Bottom of the lowest band, from local energies, in a hexagonal lattice with plane group p6mm

A particle in the infinite continuum has H = −∇² + V, where

V = −0.1 C₁ + 0.1 C₂ − 0.1 C₃
C₁ = cos x + cos y + cos(x − y)
C₂ = cos(2x − y) + cos(x − 2y) + cos(x + y)
C₃ = cos 2x + cos 2y + cos(2x − 2y)

The coordinates are the phases bᵢ·r of the cell's reciprocal basis, so ∇² = ∂x² + ∂x∂y + ∂y², with energies in units of ħ²b₁²/2m. Reciprocal vectors G = (h, j) have integer entries, and |G|² = h² + hj + j². Bound the least energy E₀, which is measured from V's mean.

Bounds are rounded outwards (lower ones down, upper ones up). Percentages come from the printed numbers.

Term by term V ≥ −(0.1×3 + 0.1×3 + 0.1×3) = −0.9, and subdividing the cell proves V ≥ v = −0.301. To improve on E₀ ≥ −0.301, write H = (∇ + ∇S)†·(∇ + ∇S) + ε, with S real and periodic. Here ε = V + ∇²S − |∇S|² is the local energy of exp(−S). The first term is nonnegative and annihilates exp(−S), so min ε ≤ E₀ ≤ max ε (Barta).

Build S from C₁, C₂ and C₃. Each symmetrized wave C below has −∇²C = tC, so its coefficient in ∇Cᵢ·∇Cⱼ is that in CᵢCⱼ times (tᵢ + tⱼ − t)/2.

wave | t | size at most
C₁ | 1 | 3
C₂ | 3 | 3
C₃ | 4 | 3
C₄ = cos(3x − 2y) + cos(3x − y) + cos(2x − 3y) + cos(2x + y) + cos(x − 3y) + cos(x + 2y) | 7 | 6
C₅ = cos 3x + cos 3y + cos(3x − 3y) | 9 | 3
C₆ = cos(4x − 2y) + cos(2x − 4y) + cos(2x + 2y) | 12 | 3
C₇ = cos(4x − 3y) + cos(4x − y) + cos(3x − 4y) + cos(3x + y) + cos(x − 4y) + cos(x + 3y) | 13 | 6
C₈ = cos 4x + cos 4y + cos(4x − 4y) | 16 | 3

C₁² = 3/2 + C₁ + C₂ + (1/2) C₃, so |∇C₁|² = 3/2 + (1/2) C₁ − (1/2) C₂ − (1/2) C₃
C₁C₂ = C₁ + C₃ + (1/2) C₄, so ∇C₁·∇C₂ = (3/2) C₁ − (3/4) C₄
C₁C₃ = (1/2) C₁ + C₂ + (1/2) C₄ + (1/2) C₅, so ∇C₁·∇C₃ = C₁ + C₂ − (1/2) C₄ − C₅
C₂² = 3/2 + C₂ + C₅ + (1/2) C₆, so |∇C₂|² = 9/2 + (3/2) C₂ − (3/2) C₅ − (3/2) C₆
C₂C₃ = C₁ + (1/2) C₄ + (1/2) C₇, so ∇C₂·∇C₃ = 3 C₁ − (3/2) C₇
C₃² = 3/2 + C₃ + C₆ + (1/2) C₈, so |∇C₃|² = 6 + 2 C₃ − 2 C₆ − 2 C₈

For S = s₁C₁ + s₂C₂ + s₃C₃, ε has mean −1.5 s₁² − 4.5 s₂² − 6 s₃², and its terms include C₁ times −0.1 − s₁ − 0.5 s₁² − 3 s₁s₂ − 2 s₁s₃ − 6 s₂s₃, C₂ times 0.1 − 3 s₂ + 0.5 s₁² − 2 s₁s₃ − 1.5 s₂² and C₃ times −0.1 − 4 s₃ + 0.5 s₁² − 2 s₃².

The coefficients −0.1, 1/30 and −0.025 would make ∇²S cancel V. Tuned for a term-by-term estimate, S = −0.095 C₁ + 0.033 C₂ − 0.024 C₃ gives
ε = −0.021894 + 0.0000845 C₁ − 0.000681 C₂ − 0.0006395 C₃ − 0.0024225 C₄ + 0.0061935 C₅ + 0.0027855 C₆ − 0.002376 C₇ + 0.001152 C₈.
The waves add up to at most 0.06340 in size, so E₀ ≥ −0.0853.

Tuned for the true minimum, S = −0.09 C₁ + 0.031 C₂ − 0.024 C₃ gives
ε = −0.0199305 − 0.005536 C₁ + 0.0052885 C₂ − 0.001102 C₃ − 0.002025 C₄ + 0.0057615 C₅ + 0.0025935 C₆ − 0.002232 C₇ + 0.001152 C₈.
Subdivision proves −0.0316 ≤ ε ≤ 0.043 everywhere.

Since min ε is concave in S, it can be maximized numerically, and then proved by subdivision. The listed waves join S in order of their terms' sizes in the last ε above. The shortfall is measured from the upper end of −0.02180387 ≤ E₀ ≤ −0.02180385, which Ritz's method and a Schur complement give in 523 fully symmetric functions (the ground state is positive, so it has that symmetry).

waves in S | rounded coefficients of C₁, C₂, C₃ | E₀ ≥ | relative shortfall | time
C₁, C₂ and C₃ | −0.090, 0.030, −0.024 | −0.0315 | 44% | 43 ms
+ C₅, C₇ | −0.091, 0.031, −0.024 | −0.0267 | 22% | 0.1 s
+ C₄, C₆, C₈ | −0.095, 0.032, −0.024 | −0.02223 | 2.0% | 0.1 s
+ 8 more from the previous row's ε | −0.095, 0.033, −0.024 | −0.021822 | 0.083% | 0.9 s

Second-order perturbation theory gives −0.1²×(3/2)/1 − 0.1²×(3/2)/3 − 0.1²×(3/2)/4 ≈ −0.02375, which is provably too low, by about 8.9% of |E₀|.

Scale V by λ, and compare the first row's bound and relative shortfall with those of the Schur complement on the 4 functions of least t, which lowers λV among the rest to a floor proved afresh for each λ. Barta's bounds use the unrounded coefficients.

λ | E₀ at most | floor of λV | rounded coefficients in S | Barta | Schur
1 | −0.02180385 | −0.301 | −0.090, 0.030, −0.024 | −0.0315 (44%) | −0.02180480 (0.0044%)
4 | −0.27048 | −1.21 | −0.27, 0.089, −0.077 | −0.341 (26%) | −0.27078 (0.11%)
16 | −2.280 | −4.81 | −0.65, 0.21, −0.20 | −2.51 (10%) | −2.311 (1.4%)

The Schur bound is the higher at each of these depths.